Five strictly correlated dipoles in a row of three Gaussian dots

On a continuous line, the density ρ is a sum of normalized peaks, with weights 1 for exp(−0.5x²), 0.75 for exp(−0.25(x − 3)²) and 3.25 for exp(−0.25(x − 6)²). Pairs at distance d repel with w = 1/d³. V is the least mean repulsion of any plan, a joint distribution of the five positions with density ρ.

Bounds on the repulsion are rounded outwards (lower ones down, upper ones up), but the terms of a sum to the nearest. Gaps come from the printed numbers.

Let N(x) be the mean number to the left of x. For falling, convex w, Seidl's plan is optimal (Colombo, De Pascale and Di Marino): draw t uniformly from (0, 1), and put the dipoles where N(x) = t, t + 1, t + 2, t + 3 and t + 4. It keeps the count in every interval as steady as whole numbers allow. Here the dipoles' territories meet at x = 1.33, 4.32, 5.61 and 6.71.

To bound its energy, cut t into K equal slices. Since w is convex, a pair's mean repulsion in a slice is at least w at its mean distance (Jensen), and at most the chord of w there, drawn across all distances that the positions' ranges allow (w at the least, if they are unbounded). For K = 5, with the chords from unrounded positions:
t | ranges of the positions | mean positions | repulsion ≥ | ≤
0 to 0.2 | −∞ to −0.85, 1.33 to 2.15, 4.32 to 4.63, 5.61 to 5.83, 6.71 to 6.97 | −1.41, 1.73, 4.48, 5.72, 6.84 | 0.032 + 0.005 + 0.003 + 0.002 + 0.048 + 0.016 + 0.007 + 0.524 + 0.076 + 0.712 ≥ 1.42 | 1.89
0.2 to 0.4 | −0.85 to −0.27, 2.15 to 2.91, 4.63 to 4.91, 5.83 to 6.04, 6.97 to 7.27 | −0.546, 2.543, 4.775, 5.934, 7.118 | 0.034 + 0.007 + 0.004 + 0.002 + 0.090 + 0.026 + 0.010 + 0.642 + 0.078 + 0.602 ≥ 1.49 | 1.93
0.4 to 0.6 | −0.27 to 0.21, 2.91 to 3.49, 4.91 to 5.16, 6.04 to 6.26, 7.27 to 7.64 | −0.03, 3.21, 5.04, 6.15, 7.45 | 0.029 + 0.008 + 0.004 + 0.002 + 0.163 + 0.039 + 0.013 + 0.731 + 0.071 + 0.455 ≥ 1.51 | 1.96
0.6 to 0.8 | 0.21 to 0.71, 3.49 to 3.95, 5.16 to 5.39, 6.26 to 6.48, 7.64 to 8.18 | 0.45, 3.73, 5.28, 6.37, 7.89 | 0.028 + 0.009 + 0.005 + 0.002 + 0.269 + 0.054 + 0.014 + 0.772 + 0.056 + 0.285 ≥ 1.49 | 1.95
0.8 to 1 | 0.71 to 1.33, 3.95 to 4.32, 5.39 to 5.61, 6.48 to 6.71, 8.18 to ∞ | 1.005, 4.140, 5.503, 6.595, 8.792 | 0.032 + 0.011 + 0.006 + 0.002 + 0.395 + 0.068 + 0.010 + 0.768 + 0.028 + 0.094 ≥ 1.41 | 2.04

Averaging over the slices, with the last upper bound standing for V in gap/V:
K | V ≥ | V ≤ | gap/V | time
1 | 1.27 | no bound | – | 0.01 s
2 | 1.42 | 7.29 | 397% | 0.02 s
5 | 1.464 | 1.954 | 33% | 0.03 s
20 | 1.4782 | 1.5064 | 1.9% | 0.1 s
100 | 1.47908 | 1.48031 | 0.083% | 0.6 s
500 | 1.479128 | 1.479191 | 0.0043% | 3 s

The dual certificate is the Kantorovich potential u, whose slope at x is the leftward force from the other dipoles when one is at x. With u(−∞) = 0, uncertified and from unrounded positions:
x | ρ | N(x) | the others | u′ | u
−2 | 0.054 | 0.023 | 1.4, 4.4, 5.6, 6.7 | 0.03 | 0.03
−1 | 0.25 | 0.160 | 2.0, 4.6, 5.8, 6.9 | 0.04 | 0.07
0 | 0.42 | 0.513 | 3.3, 5.1, 6.2, 7.5 | 0.03 | 0.11
1 | 0.32 | 0.901 | 4.1, 5.5, 6.6, 8.7 | 0.04 | 0.15
2 | 0.24 | 1.165 | −1.0, 4.6, 5.8, 6.9 | 0.05 | 0.18
3 | 0.31 | 1.429 | −0.2, 4.9, 6.1, 7.3 | 0.22 | 0.30
4 | 0.50 | 1.826 | 0.8, 5.4, 6.5, 8.3 | 0.79 | 0.76
5 | 0.79 | 2.470 | −0.1, 3.1, 6.1, 7.4 | 1.78 | 2.08
6 | 0.94 | 3.362 | −0.4, 2.8, 4.9, 7.2 | −0.41 | 3.15
7 | 0.72 | 4.219 | −0.8, 2.2, 4.7, 5.8 | −1.81 | 1.52
8 | 0.34 | 4.744 | 0.6, 3.8, 5.3, 6.4 | −0.55 | 0.40
9 | 0.097 | 4.945 | 1.1, 4.2, 5.6, 6.6 | −0.13 | 0.12

Moving the peaks, with their shapes fixed (K = 200):
centres | V ≥ | V ≤
0, 1.5, 3 | 2.97028 | 2.97088
0, 2.25, 4.5 | 1.90328 | 1.90369
0, 4.5, 9 | 1.17050 | 1.17079
0, 6, 12 | 1.10705 | 1.10733